Certified correlations of the spin-1 Heisenberg ladder with unequal legs, and with four-spin exchange

Each cell n ∈ ℤ has spins aₙ and bₙ of length 1 (ħ = 1), and

H = Σₙ [−aₙ·aₙ₊₁ + bₙ·bₙ₊₁ + 1.5 aₙ·bₙ − 0.5 (aₙ·bₙ₊₁)(bₙ·aₙ₊₁)].

Bound the mean of O = (aₙ·bₙ₊₁)(bₙ·aₙ₊₁), averaged over n, in every ground state, and then other correlations.

Bounds are rounded outwards (lower ones down, upper ones up). Widths come from the printed bounds.

The spectrum of O runs from −2 to 4. A matrix-product state of bond dimension χ = 48 has energy at most U = −3.71024 per cell. A ground state of H is a trial state for H + tΣₙO, so if that operator's energy is at least L(t), then t⟨O⟩ ≥ L(t) − U.

For t = 0.25, that operator is the sum of the translates of

K = −0.5 a₁·a₂ − 0.5 a₂·a₃ + 0.5 b₁·b₂ + 0.5 b₂·b₃ + 0.3 a₁·b₁ + 0.9 a₂·b₂ + 0.3 a₃·b₃ − 0.125 (a₁·b₂)(b₁·a₂) − 0.125 (a₂·b₃)(b₂·a₃).

The lowest sectors of K begin at −3.348 for total spin 0, −3.497 for 1 and −3.486 for 2. So ⟨O⟩ ≥ (−3.497 + 3.71024)/0.25 ≥ 0.852.

For t = −0.25, take

K = −0.5 a₁·a₂ − 0.5 a₂·a₃ + 0.5 b₁·b₂ + 0.5 b₂·b₃ + 0.06 a₁·b₁ + 1.38 a₂·b₂ + 0.06 a₃·b₃ − 0.375 (a₁·b₂)(b₁·a₂) − 0.375 (a₂·b₃)(b₂·a₃).

The lowest sectors of K begin at −4.119 for total spin 0, −4.113 for 1 and −4.122 for 2. So ⟨O⟩ ≤ (−4.122 + 3.71024)/(−0.25) ≤ 1.648.

Averaged over translations, any state's density matrix on the consecutive sites b₁, a₂, b₂, a₃, b₃, a₄, b₄ (written b₁…b₄) has equal marginals on its first and last five spins. Minimizing the energy over all such matrices, at round values of t picked with hindsight from the optimization below, gives:

t | L(t) | ⟨O⟩
−0.2 | −4.0182 | ≤ 1.540
−0.1 | −3.8630 | ≤ 1.528
−0.05 | −3.7867 | ≤ 1.530
0.02 | −3.68145 | ≥ 1.439
0.05 | −3.6381 | ≥ 1.442
0.1 | −3.5828 | ≥ 1.274

With t optimized for each side (in places only coarsely), and shown rounded, the interval closes as follows. Each row rests on separate certificates, which are not printed. Widths are fractions of the operator's spectral range.

best cluster tried of each length, by L(0) | L(0) | best t found (lower, upper) | ⟨O⟩ | width | time
a₁…b₂ | −3.933 | 0.908, −0.2923 | 0.214 to 2.637 | 40% | 0.3 s
b₁…b₃ | −3.830 | 0.454, −0.5677 | 0.681 to 1.663 | 16% | 0.1 s
a₁…b₃ | −3.729 | 0.194, −0.203 | 0.890 to 1.575 | 11% | 0.3 s
b₁…b₄ | −3.71123 | 0.0428, −0.071 | 1.451 to 1.526 | 1.3% | 6 s

Without any U, b₁…b₄ allows −1.619 to 2.427; with U = −2.49999 (χ = 1), −0.561 to 2.278; with U = −3.336 (χ = 2), 0.237 to 1.966; with U = −3.691 (χ = 4), 1.091 to 1.617 (valid, but not optimal); with U = −3.7059 (χ = 8), 1.350 to 1.561 (valid, but not optimal).

The same method bounds other means. The last two columns, from the density matrix that gives L(0) and from the trial state, are uncertified.

operator | spectral range | proved on b₁…b₄ | width | at L(0) | trial state
aₙ·aₙ₊₁ | 3 | 0.184 to 0.278 | 3.1% | 0.228 | 0.210
bₙ·bₙ₊₁ | 3 | 0.133 to 0.238 | 3.5% | 0.195 | 0.208
aₙ·bₙ | 3 | −1.975 to −1.909 | 2.2% | −1.954 | −1.970
(aₙ·bₙ₊₁)(bₙ·aₙ₊₁) | 6 | 1.451 to 1.526 | 1.3% | 1.496 | 1.504
(aₙ·bₙ)² | 3 | 3.758 to 3.945 | 6.2% | 3.887 | 3.935
bₙ·aₙ₊₁ | 3 | −0.274 to −0.189 | 2.8% | −0.231 | −0.223
(bₙ·aₙ₊₁)² | 3 | 1.494 to 1.555 | 2.0% | 1.524 | 1.521
bₙ·aₙ₊₂ | 3 | −0.079 to 0.037 | 3.9% | −0.015 | 0.004
aₙ·aₙ₊₂ | 3 | −0.038 to 0.081 | 4.0% | 0.016 | −0.005

These averages over n have consequences. The term bₙ·bₙ₊₁ has a positive mean energy, at least 0.133. The spins aₙ and bₙ are entangled for at least some n, as −1.909 < −1, the limit for separable states. The signs of ⟨bₙ·aₙ₊₂⟩ and ⟨aₙ·aₙ₊₂⟩ stay open.